Quantum Max Cut on a graph with 6 vertices and 12 edges

On 6 qubits, hᵢⱼ = (1 − SWAPᵢⱼ)/2 projects on a singlet. Bound the top eigenvalue λ of Σ hᵢⱼ over the 12 edges 1–2, 1–4, 1–5, 2–3, 2–4, 2–5, 2–6, 3–4, 3–5, 4–5, 4–6, 5–6.

Bounds are rounded outwards (lower ones down, upper ones up). Percentages come from the printed bounds, and the share of λ that the matching achieves is rounded down.

Any state's score bounds λ from below. A maximum cut, {1,3,6} | {2,4,5}, misses 2–4, 2–5, 4–5, and scores 9/2 as a product state. Singlets on the matching 1–5, 2–6, 3–4 leave 1/4 on the other edges, and score 3 + 9/4 = 5.25.

From above, a star of d edges has Σh ≤ (d+1)/2, so the positive parts of 2⟨h⟩ − 1 form a fractional matching. Its dual, yᵢ + yⱼ ≥ 1 with y = 1/2 on every vertex, gives λ ≤ (12 + 3)/2 = 7.5.

Squares of Hermitian operators are nonnegative, and expand by h² = h and {hᵢⱼ, hᵢₖ} = (hᵢⱼ + hᵢₖ − hⱼₖ)/2. Images are under the 36 symmetries generated by (4 5), (3 6), (2 4) and (1 3).
  (2 − (h₁₂ + h₂₃ + h₂₄ + h₂₅ + h₂₆))² = 4 − (h₁₂ + h₂₃ + h₂₄ + h₂₅ + h₂₆) − 0.5(h₁₃ + h₁₄ + h₁₅ + h₁₆ + h₃₄ + h₃₅ + h₃₆ + h₄₅ + h₄₆ + h₅₆), weight 1, 3 images
The weighted sum is ≥ 0, with constant 3×4 = 12. Dropping non-edges, each coefficient of −h should reach 2:
  9 edges like 1–2: 1 + 2×0.5 = 2
  2–4, 2–5, 4–5: 2×1 + 0.5 = 2.5
So λ ≤ 12/2 = 6.

An eigenstate of total spin 0 attains this, so λ = 6 exactly, and the stars are 25% off. At level k of a hierarchy, a semidefinite program finds the best sum of squares of degree-k polynomials in Paulis or swaps:
  Pauli level 1 (3 moments): λ ≤ 7.5001, 25% off
  swap level 1 (7 moments): λ ≤ 6.00001, <0.001% off

Total spin 3 scores 0. For each lower total spin S, the top eigenvalue, and its bound from swap level 1 with ⟨hS²⟩ = S(S+1)⟨h⟩ imposed:
  S = 2, irrep [5,1], dimension 6 − 1 = 5: 3; bound 3.001
  S = 1, irrep [4,2], dimension 15 − 6 = 9: 5; bound 5.001
  S = 0, irrep [3,3], dimension 20 − 15 = 5: 6; bound 6.001
Only S = 0 has a bound reaching λ.

By the printed squares alone, the matching achieves 5.25/6 ≥ 87.5% of λ.